Rabi model: lowest level of a sector

A doublet (σz = ±1, σ₊ = σ₋† = |↑⟩⟨↓|) couples to an untruncated oscillator a. In units of a's quantum,
H = a†a + 0.5σz + 0.6(a + a†)(σ₊ + σ₋).
Enclose the lowest energy E among the states that H connects to |0,↓⟩ (no quanta).

Bounds, which may include a small safety margin, are rounded outwards (lower ones down, upper ones up). Gaps, misses and percentage errors come from the printed numbers.

aσ₊ annihilates |0,↓⟩, and a†σ₊ and a†σ₋ alternately generate |0,↓⟩, |1,↑⟩, |2,↓⟩, |3,↑⟩, |4,↓⟩, …. In this chain d(n) = ⟨n|H|n⟩ and β(n) = ⟨n−1|H|n⟩², counting sites from 0.
|2j,↓⟩: d(2j) = 2j − 0.5, β(2j) = 0.36(2j).
|2j+1,↑⟩: d(2j+1) = (2j+1) + 0.5 = 2j + 1.5, β(2j+1) = 0.36(2j+1).
Thus d = −0.5, 1.5, 1.5, 3.5, 3.5, 5.5, 5.5, 7.5, … and β = 0, 0.36, 0.72, 1.08, 1.44, 1.8, 2.16, 2.52, ….

For any weight q > 0, a link can lower the energy by at most qψ(n)² + (β/q)ψ(n−1)², by a completed square. So H ≥ diag R, with R(n) = d(n) − q(n) − β(n+1)/q(n+1) and q(0) = 0. The weights q(2j) = 2j and q(2j+1) = 2j+1 give
R(2j) = 2j − 0.5 − 2j − 0.36 = −0.86,
R(2j+1) = 2j + 1.5 − (2j+1) − 0.36 = 0.14.
So R = −0.86, 0.14, −0.86, 0.14, −0.86, … and E ≥ R(0) = −0.86.

Now keep sites 0 to 4 exact. For the tail, q(2j) = 0.9(2j) and q(2j+1) = 0.9(2j+1) give
R(2j) = 2j − 0.5 − 0.9(2j) − 0.4 = 0.2j − 0.9,
R(2j+1) = 2j + 1.5 − 0.9(2j+1) − 0.4 = 0.2j + 0.2.
Beyond site 4, R(n) ≥ R(6) = −0.3 ≥ x = −0.6978, so there the pivots of H − x, eliminated inwards by p(n) = d(n) − x − β(n+1)/p(n+1), are at least q(n). From q(5) = 4.5, rounding down:
p(4): 4.1978 − 1.8/4.5 → 3.7978
p(3): 4.1978 − 1.44/3.7978 → 3.8186
p(2): 2.1978 − 1.08/3.8186 → 1.9149
p(1): 2.1978 − 0.72/1.9149 → 1.8218
p(0): 0.1978 − 0.36/1.8218 → 0.0001
All are positive, so E ≥ −0.6978. The state ψ = (100, −33, 15, −4, 1) has Σψ² = 11331 and Σdψ² = −5000 + 1633.5 + 337.5 + 56 + 3.5 = −2969.5, and the links subtract 2(3300√0.36 + 495√0.72 + 60√1.08 + 4√1.44) ≥ 4934.3, so ⟨H⟩ ≤ (−2969.5 − 4934.3)/11331 ≤ −0.6975.

The coupling lowers the level by S = d(0) − E ≈ 0.198. Each row is a separate certificate, whose pivots keep more digits than the worked ones.
last site kept | lower (pivots) | upper (chain cut there) | gap/S | time
1 | −0.701 | −0.666 | 0.18 | 2 ms
2 | −0.7001 | −0.6930 | 0.036 | 2 ms
3 | −0.69766 | −0.69715 | 0.0026 | 2 ms
4 | −0.697628 | −0.697577 | 2.6e-4 | 3 ms
6 | −0.69761533 | −0.69761515 | 9.1e-7 | 3 ms
7 | −0.6976152913 | −0.6976152843 | 3.5e-8 | 4 ms

The bound −0.86 misses by 82% of S, of which 60% is ⟨R⟩ − R(0) and 40% the dropped squares. Uncertified, ⟨a†a⟩ ≈ 0.138 and ⟨σz⟩ ≈ −0.805.

Second-order perturbation theory about site 0 gives −0.5 − 0.36/2 ≈ −0.6800, which is too high by 8.9% of S. Fourth order adds (0.36/2²)(0.36/2 − 0.72/2) ≈ −0.0162, and the sum, −0.6962, is too high by 0.71% of S. Without the odd links (rotating-wave approximation) the lowest level is the unpaired |0,↓⟩, at −0.5, which is too high by 100% of S.

With the couplings scaled by λ, new round weights, and the miss and S taken from each row's upper bound:
λ | bound from the least R | E | its miss/S
0.25 | −0.5225 | [−0.5114, −0.5113] | 99%
0.5 | −0.5900 | [−0.5461, −0.5460] | 96%
1.5 | −1.310 | [−1.001, −1.000] | 62%
2 | −1.940 | [−1.524, −1.523] | 41%
3 | −3.740 | [−3.262, −3.261] | 17%